Lowest level of an undecomino with free and repulsive walls

A · · ·
B · C D
E F G H
I · J K

In the union of these 11 unit squares, a particle has the energy ∫|∇ψ|² + ∮αψ², so that ∂ψ/∂n + αψ = 0 on the boundary. Here α = 0.5 along the right of DHK; and α = 0 (free, or Neumann) on every other wall. Bound the lowest eigenvalue λ, in the continuum. How does λ respond to a change of one wall?

Bounds are rounded outwards (lower ones down, upper ones up). Gaps come from the printed bounds.

A constant ψ gives λ ≤ (0.5×3)/11 = 3/22. Along a straight run of squares, the energy per unit probability is at least the lowest level of an interval with the same length and end coefficients.

direction | runs | length | α at the ends | level ≥
along x | A, B, I | 1 | 0, 0 | 0
along x | CD, JK | 2 | 0, 0.5 | 0.1850
along x | EFGH | 4 | 0, 0.5 | 0.0724
along y | ABEI | 4 | 0, 0 | 0
along y | CGJ, DHK | 3 | 0, 0 | 0
along y | F | 1 | 0, 0 | 0

No square's two runs are cheaper than A's, so slicing gives only λ ≥ 0.

From above, try a piecewise bilinear ψ with these corner values:

19 19  ·  ·  ·
18 18  9  8  6
17 16 11  8  6
17 16 11  8  6
17 17  9  8  6

Summed over A to K, ∫|∇ψ|² = (6 + 16 + 34 + 24 + 6 + 150 + 54 + 24 + 4 + 34 + 24)/6 = 188/3 and ∫ψ² = (12324 + 10720 + 2932 + 1776 + 9804 + 6636 + 3276 + 1776 + 10102 + 2932 + 1776)/36 = 32027/18. The integral of ψ² is 108 where α = 0.5. So λ ≤ 2100/32027 ≤ 0.06557.

Hersch's method gives each shared edge its own number p, and adds p∫ψ² over that edge to the energy on one side and −p∫ψ² on the other, which changes nothing in total. Each square then separates into intervals with these Robin coefficients at their ends (α at walls), and λ is at least the lowest square's level. The table gives each interval's two coefficients and its ground state, with rounded constants and coordinates measured within the square, and adds up the exact levels, each rounded down.

square | x ends: ground state | y ends: ground state | level ≥
A | (0, 0): 1 | (0.059, 0): cos(0.241(1−y)) | 0.0578
B | (0, 0): 1 | (0.127, −0.059): cos(0.243y − 0.48) | 0.0591
C | (0, 0.292): cos(0.515x) | (−0.194, 0): cosh(0.455(1−y)) | 0.2656 − 0.2073 = 0.0583
D | (−0.292, 0.5): sin(0.241(1−x) + 0.45) | (0, 0): 1 | 0.0579
E | (0, 0.271): cos(0.498x) | (−0.059, −0.127): cosh(0.436y − 0.14) | 0.2481 − 0.1902 = 0.0579
F | (−0.271, 0.458): sin(0.243(1−x) + 0.49) | (0, 0): 1 | 0.0591
G | (−0.458, 0.292): cosh(0.563(1−x) + 0.57) | (0.194, 0.194): cos(0.613y − 0.31) | −0.3170 + 0.3757 = 0.0587
H | (−0.292, 0.5): sin(0.241(1−x) + 0.45) | (0, 0): 1 | 0.0579
I | (0, 0): 1 | (0, 0.059): cos(0.241y) | 0.0578
J | (0, 0.292): cos(0.515x) | (0, −0.194): cosh(0.455y) | 0.2656 − 0.2073 = 0.0583
K | (−0.292, 0.5): sin(0.241(1−x) + 0.45) | (0, 0): 1 | 0.0579

Hence λ ≥ 0.0578, set by A and I. Subdividing tightens this. Each row below uses the optimal p on its grid for the lower bound, and Rayleigh–Ritz with piecewise biquadratic functions for the upper one. Graded parts grow as 1:3:5:… from both ends.

parts per side | numbers p | functions | lower | upper | gap/upper | time
1 | 12 | 65 | 0.0583 | 0.0611 | 4.6% | 6 ms
2 equal | 68 | 217 | 0.0594 | 0.0608 | 2.3% | 10 ms
4 graded | 312 | 785 | 0.06016 | 0.06051 | 0.58% | 30 ms
8 graded | 1328 | 2977 | 0.060382 | 0.060473 | 0.15% | 80 ms
16 graded | 5472 | 11585 | 0.060443 | 0.060467 | 0.040% | 0.4 s

With a single wall changed, the same two methods give these enclosures of λ, for six of the twelve walls.

wall | α | lower | upper
bottom of I | 0 → ∞ | 0.1569 | 0.1571
bottom of F | 0 → ∞ | 0.2385 | 0.2449
top of A | 0 → ∞ | 0.1526 | 0.1527
left of ABEI | 0 → ∞ | 0.2693 | 0.2695
right of AB | 0 → ∞ | 0.2416 | 0.2460
top of CD | 0 → ∞ | 0.09066 | 0.09078